One electron on the bare nuclei of C₂H₇PSi (SMILES C=C([SiH3])P)

The 11 nuclei of C₂H₇PSi are fixed by this idealized Z-matrix, in bohr and degrees:
C1
C2 C1 2.55
Si3 C2 3.5 C1 125
P4 C2 3.5 C1 119 Si3 180
H5 C1 2.05 C2 122 Si3 180
H6 C1 2.05 C2 122 Si3 0
H7 Si3 2.8 C2 110 C1 −130
H8 Si3 2.8 C2 111 C1 110
H9 Si3 2.8 C2 110 C1 −10
H10 P4 2.7 C2 99 C1 140
H11 P4 2.7 C2 99 C1 40
One nonrelativistic electron in ℝ³ has H = −½Δ − Σ Zᵢ/rᵢ in atomic units. We enclose the deepest levels of this ion, C₂H₇PSi⁴⁷⁺.

Bounds are rounded outwards (lower ones down, upper ones up). Percentages come from the printed numbers.

Near a nucleus Z, the other 10 attract by Φ + U₁ + U₂ + …, where the multipole Uₗ has the angular mean square (Mₗrˡ)²/(2l+1), so M₁ is the field. Its 1s level should be near e = −Z²/2 − Φ. Distances are shown rounded, but all sums use them unrounded.
Si3: Φ = 6/5.38 + 6/3.5 + 15/5.94 + 1/7.28 + 1/5.76 + 3×1/2.8 + 1/5.82 + 1/7.72 ≈ 7.039, so e ≈ −105.039. The fields, 0.49 from C2, 0.43 from P4, 0.21 from C1, 0.13 from H7 and 6 more, combine to M₁ = 0.992; M₂ = 0.178 and M₃ = 0.075.
P4: Φ = 6/5.24 + 6/3.5 + 14/5.94 + 1/5.49 + 1/7.17 + 1/6.49 + 1/6.90 + 1/8.31 + 2×1/2.7 ≈ 6.700, so e ≈ −119.200. The fields, 0.49 from C2, 0.40 from Si3, 0.22 from C1, 0.14 from H10 and 6 more, combine to M₁ = 1.09; M₂ = 0.176 and M₃ = 0.062.

Cutting space into disjoint balls and their exterior, with Neumann conditions, lowers every level. For a nucleus alone in a ball of radius d, the slopes of hydrogen's regular s and p solutions at Zd give floors, in units of Z²: P (d = 1) has its first two levels above −0.501×225 and −0.126×225; Si (d = 1) has its first two levels above −0.501×196 and −0.127×196; C (d = 0.7) has no level under −0.522×36; H (d = 0.6) has no level under −2.557. In P4's ball the others attract by at most Σ Z/(distance − 1) ≈ 6/4.24 + 6/2.5 + 14/4.94 + 1/4.49 + 1/6.17 + 1/5.49 + 1/5.90 + 1/7.31 + 2×1/1.7, which rounds up to 8.8. The exterior's potential is harmonic, so it is lowest on some ball's surface. For each ball, here are that attraction, the floors under its first two levels, and the floor under the potential on its surface.
ball | others | first | second | surface
C1 | 11.9 | −30.7 | – | −20.5
C2 | 15.4 | −34.2 | – | −24.0
Si3 | 9.2 | −107.4 | −34.1 | −23.2
P4 | 8.8 | −121.6 | −37.2 | −23.8
H10 (the worst H) | 13.3 | −15.9 | – | −15.0
So at most 2 levels lie under ρ = −37.2, set by P4's second level, and the ground energy is at least −121.6, against −1152 for the united atom. The balls tried give no ρ a full hartree above the 1s levels of C, so those aren't enclosed.

With that count, Temple's lower bound lies about σ²/(−37.2 − e) under the energy of a trial function with variance σ². A plain 1s has σ² ≈ M₁²/Z² + 9M₂²/2Z⁴ + 45M₃²/Z⁶. The factor 1 + Σ Uₗ(1/(lZ²) + r/((l+1)Z)), over l ≤ L, cancels those multipoles and gains about 9M₁²/4Z⁴ + 15M₂²/2Z⁶ + 525M₃²/8Z⁸.
Si3: σ² ≈ 0.992²/196 + 0.178²/8537 + 0.075²/167323 ≈ 0.0050, and with every remainder bounded it is at most 0.0051, costing 0.0051/67.8 = 7.5×10⁻⁵. Polarizing gains 5.8×10⁻⁵ + 3.2×10⁻⁸ + 2.5×10⁻¹⁰, and leaves σ² ≤ 4.2×10⁻⁶, 6.0×10⁻⁸, 2.5×10⁻⁸ for L = 1, 2, 3.
P4: σ² ≈ 1.09²/225 + 0.176²/11250 + 0.062²/253125 ≈ 0.0053, and with every remainder bounded it is at most 0.0053, costing 0.0053/82.0 = 6.5×10⁻⁵. Polarizing gains 5.3×10⁻⁵ + 2.0×10⁻⁸ + 9.8×10⁻¹¹, and leaves σ² ≤ 3.1×10⁻⁶, 3.7×10⁻⁸, 2.0×10⁻⁸ for L = 1, 2, 3.

Lehmann's method treats the 2 functions together: if (H−λ)(H−ρ) is negative on the span of m of them, m levels lie between λ and ρ. Terms between sites are bounded by Cauchy–Schwarz. This and Ritz's upper bounds take 0.2 s of interval arithmetic. The table has each level's enclosure without polarization, its widths before rounding as L grows, and the best enclosure.
level | near | L=0 | widths at L=1, 2, 3 | best | width/Φ
1 | P4 | [−119.200447, −119.200382] | 4×10⁻⁸, 4×10⁻¹⁰, 2×10⁻¹⁰ | [−119.200434740, −119.200434738] | 3×10⁻⁸%
2 | Si3 | [−105.039139, −105.039064] | 6×10⁻⁸, 8×10⁻¹⁰, 3×10⁻¹⁰ | [−105.039121765, −105.039121764] | 1×10⁻⁸%

To more digits Si3's e is in [−105.0390641, −105.0390640], so level 2 lies between 5.76×10⁻⁵ and 5.78×10⁻⁵ below it. The balls' −121.6 was 2.0% too low.